Temple and Lehmann bounds for an ion with a frozen exponential core in the p wave

In the continuum in three dimensions, H = −½∇² + V(r) in atomic units, with V(r) = −6/r − 2(1/r + 3)e^(−6r). Bound the lowest level E with ℓ = 1, using N-term polynomials in r times r² e^(−3.5r) or in r² times r² e^(−2r²) as reduced radial functions. Errors are relative to the binding energy.

Bounds are rounded outwards (lower ones down, upper ones up), and Temple's parameter ρ is rounded down. Errors and the gap come from the printed numbers.

Temple's bound, E ≥ ⟨H⟩ − σ²/(ρ − ⟨H⟩) with σ² = ⟨H²⟩ − ⟨H⟩², follows from (H − E)(H − ρ) ≥ 0. It needs a ρ above ⟨H⟩ and no higher than the rest of this sector's spectrum. Interval arithmetic shows V + 1/r² ≥ −2.268 + 0.0593505/sinh²(1.1r) − 10.419552 sech²(1.1r). That Pöschl–Teller potential, a constant plus ½[α²s(s − 1)/sinh²(αr) − α²b(b + 1) sech²(αr)] with α = 1.1, s = 1.09 and b = 3.68, adds ½[−α²(b − s − 2n)²] to that constant for n nodes. It therefore has its second level at −2.268 + ½[−(1.1·0.59)²] ≈ −2.479, so take ρ = −2.5. For reference, node counting gives −4.95256522 < E < −4.95256521. The tables give the N-term Ritz upper bound, that state's variance and Temple bound, and Lehmann's lower bound. Brackets give errors from the middle of the node count's interval.

For u = r² e^(−3.5r), Hu/u = 1/r − 6.125 − 2e^(−6r)/r − 6e^(−6r). ⟨1/r⟩ = 7/4 = 1.75, ⟨e^(−6r)/r⟩ = 16807/114244 ≈ 0.147115 and ⟨e^(−6r)⟩ = 16807/371293 ≈ 0.0452661, so ⟨H⟩ ≈ −4.940827. The square is 1/r² − 12.25/r + 37.515625 − 4e^(−6r)/r² + 12.5e^(−6r)/r + 73.5e^(−6r) + 4e^(−12r)/r² + 24e^(−12r)/r + 36e^(−12r), so ⟨H²⟩ ≈ 4.083333 − 21.437500 + 37.515625 − 2.549992 + 1.838937 + 3.327061 + 0.816786 + 0.773797 + 0.244357 ≈ 24.61240 and σ² ≈ 0.20063. Temple subtracts 0.20063/2.4408 ≈ 0.08220.
With u normalized and ru added, the matrices of 1, H and H² are S ≈ [[1, 0.714286], [0.714286, 0.612245]], H ≈ [[−4.94083, −3.56999], [−3.56999, −2.61875]] and G ≈ [[24.6124, 18.2034], [18.2034, 14.7929]]. From the unrounded entries, Ritz's equation is λ² + 5.328783λ + 1.900487 ≈ 0. Lehmann's bound, the best Temple bound in the span, is the root below ρ of det(G − ρH − λ(H − ρS)), here λ² − 0.6777847λ − 28.44620 ≈ 0.
N | Ritz | its σ² | its Temple bound | Lehmann
1 | −4.9408 (0.24%) | 0.201 | −5.024 (1.4%) | −5.024 (1.4%)
2 | −4.9444 (0.16%) | 0.266 | −5.06 (2.2%) | −5.006 (1.1%)
3 | −4.95158 (0.020%) | 0.0528 | −4.974 (0.43%) | −4.9598 (0.15%)
4 | −4.95236 (0.0041%) | 0.0126 | −4.9575 (0.10%) | −4.9542 (0.033%)
6 | −4.9525613 (0.000079%) | 0.000209 | −4.952647 (0.0017%) | −4.952587 (0.00044%)
8 | −4.952565167 (9.7×10⁻⁷%) | 0.0000196 | −4.9525732 (0.00016%) | −4.9525701 (0.000099%)
At N = 8 (0.2 s), the Ritz state's innermost 1% of probability carries 91% of σ², and its outermost 1% carries under 1%. The node count's ρ = −2.12 would take Lehmann's bound to −4.9525693 (0.000082%).

For u = r² e^(−2r²), Hu/u = −6/r + 10 − 8r² − 2e^(−6r)/r − 6e^(−6r). ⟨1/r⟩ = 8/(3√π) ≈ 1.504506, ⟨r²⟩ = 5/8 = 0.625, ⟨e^(−6r)/r⟩ ≈ 0.06586181 and ⟨e^(−6r)⟩ ≈ 0.02675468, so ⟨H⟩ ≈ −4.31929. The square is 36/r² − 120/r + 100 + 96r − 160r² + 64r⁴ + 24e^(−6r)/r² + 32e^(−6r)/r − 120e^(−6r) + 32r e^(−6r) + 96r²e^(−6r) + 4e^(−12r)/r² + 24e^(−12r)/r + 36e^(−12r), so ⟨H²⟩ ≈ 96.000000 − 180.540667 + 100.000000 + 72.216267 − 100.000000 + 35.000000 + 4.873667 + 2.107578 − 3.210562 + 0.411677 + 0.679009 + 0.169433 + 0.215013 + 0.088059 ≈ 28.00947 and σ² ≈ 9.3532. Temple subtracts 9.3532/1.8193 ≈ 5.141.
Adding r²u gives S ≈ [[1, 0.625], [0.625, 0.546875]], H ≈ [[−4.31929, −2.70668], [−2.70668, −1.61454]] and G ≈ [[28.0095, 14.8757], [14.8757, 10.7791]]. From the unrounded entries, Ritz's equation is λ² + 3.79705λ − 2.25600 ≈ 0. Lehmann's is λ² + 2.36540λ − 58.5398 ≈ 0.
N | Ritz | its σ² | its Temple bound | Lehmann
1 | −4.319 (13%) | 9.353 | −9.47 (91%) | −9.47 (91%)
2 | −4.319 (13%) | 9.30 | −9.44 (91%) | −8.93 (80%)
3 | −4.70 (5.1%) | 7.43 | −8.08 (63%) | −6.90 (39%)
4 | −4.71 (4.9%) | 7.68 | −8.19 (65%) | −6.82 (38%)
6 | −4.82 (2.7%) | 6.79 | −7.75 (56%) | −6.25 (26%)
8 | −4.872 (1.6%) | 6.03 | −7.42 (50%) | −5.98 (21%)
At N = 8 (2.6 s), the Ritz state's innermost 1% of probability carries 72% of σ², and its outermost 1% carries 2%.

With ρ = −2.5, the tables give at best −4.9525701 ≤ E ≤ −4.952565167, a gap of 0.00010%.